Proving Temple's hypothesis for ¹A₁′, ³E′ and ¹E′ in two electrons on charges 1, 1/2, 1/2 and 1/2 (centred triangle, R = 3 bohr)

Two electrons move in the continuum around fixed point charges: X(2), X(3) and X(4) form an equilateral triangle, at a distance R from X(1) at its centre, where R = 3. In atomic units Ĥ = h₁ + h₂ + 1/r₁₂, with h = −∇²/2 − 1/r_X(1) − (1/2)/r_X(2) − (1/2)/r_X(3) − (1/2)/r_X(4). Energies omit the Coulomb energy among the centres, 3·(1/2)/3 + 3·(1/4)/5.196 ≈ 0.644. The point group is D3h, with X(1) at (0, 0, 0), X(2) at (3.00, 0, 0), X(3) at (−1.50, 2.60, 0) and X(4) at (−1.50, −2.60, 0). In each of the sectors ¹A₁′ (totally symmetric), ³E′ (transforming like x) and ¹E′, the levels are E₀ ≤ E₁ ≤ …, with each multiplet counted once. How much repulsion must a bound on E₁ keep for Temple's inequality to bound E₀?

Bounds are rounded outwards (lower ones and ρ down, upper ones up). Gaps and widths come from the printed numbers, and the gaps are rounded up.

For a normalized ψ of K symmetrized correlated Gaussians, λ = ⟨Ĥ⟩ is an upper bound and r = (Ĥ − λ)ψ is the residual. If λ < ρ ≤ E₁, then (Ĥ − E₀)(Ĥ − ρ) ≥ 0, which gives Temple's E₀ ≥ λ − ‖r‖²/(ρ − λ). Even with half its kinetic energy, h is certified to stay above −1.59. So with T the electrons' kinetic energy and any s > 0, Ĥ + c ≥ (T + s)/2 for c = 3.18 + s/2. Dividing the product by Ĥ + c discounts the residual's short wavelengths, and gives the weighted bound E₀ ≥ λ − μ(ρ + c)/(ρ − λ) for a certified μ ≥ 2⟨r|(T + s)⁻¹|r⟩. Both norms are rounded up far enough to cover the rounding of λ.

The states of h below −0.145 are counted by the eigenvalues above 1 of its Birman–Schwinger kernel. Expanding that in 1540 Sturmians, with a bound on the rest, shows that eigenvalue number 31 is at most 0.958, so there are only 30: 7×a₁′ + 6×e′ + 4×a₂″ + 3×e″ + a₂′. Gaussian orbitals |i⟩ approximate those, and 4×a₁′ + a₂′ + 2×e′ + e″ + 2×a₂″ more, marked °, allow for correlation. Bounds on their residuals prove h ≥ Σ eᵢ|i⟩⟨i| − 0.145(1 − P), where P projects on all 43. These are the main ones used below, with their radius about the centre of charge, their mean inverse distance from each kind of centre (which shows where they sit) and their e:

orbital | √⟨r²⟩ | ⟨1/r_X(1)⟩ | ⟨1/r_X(2)⟩ | e
1a₁′ | 1.69 | 1.01 | 0.34 | −1.0008
1e′ | 3.34 | 0.37 | 0.37 | −0.5877
2a₁′ | 4.00 | 0.45 | 0.31 | −0.4969
2e′ | 4.7 | 0.26 | 0.26 | −0.3510
3a₁′ | 5.2 | 0.23 | 0.22 | −0.3129
3e′ | 6.8 | 0.21 | 0.19 | −0.2796
4a₁′ | 7.7 | 0.21 | 0.17 | −0.2523
5a₁′ | 7.2 | 0.17 | 0.17 | −0.2105
4e′ | 8.7 | 0.15 | 0.15 | −0.1956
5e′ | 8.5 | 0.14 | 0.14 | −0.1875
6e′ | 12 | 0.13 | 0.12 | −0.1657
11a₁′° | 3.2 | 0.88 | 0.40 | 0.3748

Without repulsion a configuration has its bare energy, the sum of its e. A state with an electron outside P is only known to lie above −1.0008 − 0.145 = −1.1458, a ceiling on every bound from these orbitals. Bazley's projection restores part of the repulsion: by Cauchy–Schwarz, 1/r₁₂ is at least the operator that is (Q r₁₂ Q)⁻¹ on a set Q of configurations and 0 elsewhere, so that replacement lowers every level. A bound is set either by an eigenvalue of the matrix inside Q or by something left outside. Q starts from the lowest two configurations. Each later step adds the lowest one outside if that holds the bound down, and otherwise the one that gains most at that step. The first few give a certificate: with their bare energies D on a diagonal and a rounded matrix M ≥ Q r₁₂ Q, completing squares in D + M⁻¹ − x leaves as many negative ones as there are eigenvalues below x. That is done with the exact M⁻¹ and shown rounded, without terms under 0.0005, and rounding M and x can leave it a little below the table's row for the same configurations. The conclusions use each table's last row, and not these short certificates. Each table also shows how far below λ the two bounds on E₀ fall with that ρ, rounded up.

¹A₁′ has 11·12/2 (a₁′⊗a₁′) + 8·9/2 (e′⊗e′) + 6·7/2 (a₂″⊗a₂″) + 4·5/2 (e″⊗e″) + 2·3/2 (a₂′⊗a₂′) = 136 configurations. With K = 256 (130 s), λ = −1.49560696, ‖r‖² = 0.00296, s = 1, c = 3.68 and μ = 1.56×10⁻⁷.

added to Q | its bare energy | ρ set by | ρ | ρ − λ | Temple gap | weighted gap
nothing |  | 1a₁′ 2a₁′ | −1.498 | −0.00239304 | no bound | no bound
(1a₁′)² | −1.0008 − 1.0008 = −2.0016 | 1a₁′ 2a₁′ | −1.498 | −0.00239304 | no bound | no bound
1a₁′ 2a₁′ | −1.0008 − 0.4969 = −1.4977 | 1a₁′ 3a₁′ | −1.314 | 0.18160696 | 0.0163 | 0.00000204
1a₁′ 3a₁′ | −1.0008 − 0.3129 = −1.3137 | 1a₁′ 4a₁′ | −1.254 | 0.24160696 | 0.0123 | 0.00000157
1a₁′ 4a₁′ | −1.0008 − 0.2523 = −1.2531 | 1a₁′ 5a₁′ | −1.212 | 0.28360696 | 0.0105 | 0.00000136
1a₁′ 5a₁′ | −1.0008 − 0.2105 = −1.2113 | Q's matrix | −1.203 | 0.29260696 | 0.0102 | 0.00000133
1a₁′ 11a₁′° | −1.0008 + 0.3748 = −0.6260 | Q's matrix | −1.201 | 0.29460696 | 0.0101 | 0.00000132
all 136 |  | Q's matrix | −1.190 | 0.30560696 | 0.00969 | 0.00000128

In this order it takes two configurations to lift ρ above λ. For the first three, with x = −1.196:

rows of M | rows of M⁻¹, to four decimals | diagonal of D + M⁻¹ − x
2.16  −0.76  0.09 | 0.4969  0.0958  −0.0046 | −0.3087
−0.76  3.93  −0.22 | 0.0958  0.2735  0.0100 | −0.0282
0.09  −0.22  5.17 | −0.0046  0.0100  0.1939 | 0.0762

The quadratic form is about −0.309(v₁ − 0.310v₂ + 0.015v₃)² + 0.0763(v₃ + 0.112v₂)² + 0.0006v₂². Outside Q nothing is below 1a₁′ 4a₁′ at −1.2531, so E₁ ≥ −1.2531.

³E′ has 11·8 (a₁′⊗e′) + 8·7/2 (e′⊗e′) + 8·2 (e′⊗a₂′) + 6·4 (a₂″⊗e″) + 4·3/2 (e″⊗e″) = 162 configurations. With K = 256 (130 s), λ = −1.3049945, ‖r‖² = 0.00346, s = 1, c = 3.68 and μ = 7.99×10⁻⁷.

added to Q | its bare energy | ρ set by | ρ | ρ − λ | Temple gap | weighted gap
nothing |  | 1a₁′ 2e′ | −1.352 | −0.0470055 | no bound | no bound
1a₁′ 1e′ | −1.0008 − 0.5877 = −1.5885 | Q's matrix | −1.321 | −0.0160055 | no bound | no bound
1a₁′ 2e′ | −1.0008 − 0.3510 = −1.3518 | 1a₁′ 3e′ | −1.281 | 0.0239945 | 0.145 | 0.0000799
1a₁′ 3e′ | −1.0008 − 0.2796 = −1.2804 | 1a₁′ 4e′ | −1.197 | 0.1079945 | 0.0321 | 0.0000184
1a₁′ 4e′ | −1.0008 − 0.1956 = −1.1964 | 1a₁′ 5e′ | −1.189 | 0.1159945 | 0.0299 | 0.0000172
1a₁′ 5e′ | −1.0008 − 0.1875 = −1.1883 | 1a₁′ 6e′ | −1.167 | 0.1379945 | 0.0251 | 0.0000146
1a₁′ 6e′ | −1.0008 − 0.1657 = −1.1665 | ceiling | −1.146 | 0.1589945 | 0.0218 | 0.0000128

In this order it takes two configurations to lift ρ above λ. For the first three, with x = −1.141:

rows of M | rows of M⁻¹, to four decimals | diagonal of D + M⁻¹ − x
3.75  −0.07  −0.76 | 0.2732  0.0054  0.0317 | −0.1743
−0.07  4.68  −0.19 | 0.0054  0.2140  0.0068 | 0.0032
−0.76  −0.19  6.59 | 0.0317  0.0068  0.1556 | 0.0162

The quadratic form is about −0.174(v₁ − 0.031v₂ − 0.182v₃)² + 0.0219(v₃ + 0.354v₂)² + 0.0006v₂². Outside Q nothing is below 1a₁′ 4e′ at −1.1964, so E₁ ≥ −1.1964.

¹E′ has 11·8 (a₁′⊗e′) + 8·9/2 (e′⊗e′) + 8·2 (e′⊗a₂′) + 6·4 (a₂″⊗e″) + 4·5/2 (e″⊗e″) = 174 configurations. With K = 256 (130 s), λ = −1.2630129, ‖r‖² = 0.00317, s = 1, c = 3.68 and μ = 9.66×10⁻⁷.

added to Q | its bare energy | ρ set by | ρ | ρ − λ | Temple gap | weighted gap
nothing |  | 1a₁′ 2e′ | −1.352 | −0.0889871 | no bound | no bound
1a₁′ 1e′ | −1.0008 − 0.5877 = −1.5885 | 1a₁′ 3e′ | −1.281 | −0.0179871 | no bound | no bound
1a₁′ 2e′ | −1.0008 − 0.3510 = −1.3518 | Q's matrix | −1.279 | −0.0159871 | no bound | no bound
1a₁′ 3e′ | −1.0008 − 0.2796 = −1.2804 | 1a₁′ 4e′ | −1.197 | 0.0660129 | 0.0481 | 0.0000364
1a₁′ 4e′ | −1.0008 − 0.1956 = −1.1964 | 1a₁′ 5e′ | −1.189 | 0.0740129 | 0.0429 | 0.0000326
1a₁′ 5e′ | −1.0008 − 0.1875 = −1.1883 | (1e′)² | −1.176 | 0.0870129 | 0.0365 | 0.0000278
(1e′)² | −0.5877 − 0.5877 = −1.1754 | 1a₁′ 6e′ | −1.167 | 0.0960129 | 0.0331 | 0.0000253
all 174 |  | ceiling | −1.146 | 0.1170129 | 0.0271 | 0.0000210

In this order it takes three configurations to lift ρ above λ. For the first three, with x = −1.14:

rows of M | rows of M⁻¹, to four decimals | diagonal of D + M⁻¹ − x
3.23  −0.16  −0.92 | 0.3234  0.0133  0.0460 | −0.1251
−0.16  4.64  −0.22 | 0.0133  0.2164  0.0092 | 0.0046
−0.92  −0.22  6.53 | 0.0460  0.0092  0.1599 | 0.0195

The quadratic form is about −0.125(v₁ − 0.107v₂ − 0.368v₃)² + 0.0364(v₃ + 0.386v₂)² + 0.0006v₂². Outside Q nothing is below 1a₁′ 4e′ at −1.1964, so E₁ ≥ −1.1964.

Below, E₀ is enclosed by λ and the smallest gap. Separate Ritz calculations bound E₁ from above. The width of E₀'s enclosure is given relative to the ionization energy (the ion's ground energy, from a separate trial function, less this level's upper bound: −1.000 + 1.495 = 0.495 for ¹A₁′, −1.000 + 1.304 = 0.304 for ³E′, −1.000 + 1.263 = 0.263 for ¹E′).

sector | leading configurations of E₀ → E₁ (uncertified) | E₀ | width | E₁ | E₁ − E₀
¹A₁′ | (1a₁′)² (81%) → 1a₁′ 2a₁′ (44%) | [−1.49560824, −1.49560696] | 0.00026% | [−1.19, −1.181] | [0.305, 0.315]
³E′ | 1a₁′ 1e′ (93%) → not identified | [−1.3050073, −1.3049945] | 0.0042% | [−1.146, −1.139] | [0.158, 0.167]
¹E′ | 1a₁′ 1e′ (83%) → not identified | [−1.2630339, −1.2630129] | 0.0080% | [−1.146, −1.139] | [0.117, 0.125]

The second Ritz value of ψ's Gaussians, −1.179 in ¹A₁′, −1.132 in ³E′ and −1.132 in ¹E′, is above E₁ and would be a false ρ. The lowest triplet is ³E′, as the same methods give ³A₁′ ≥ −1.2457, ³A₂″ ≥ −1.2110 and at least −1.1458 in every other sector.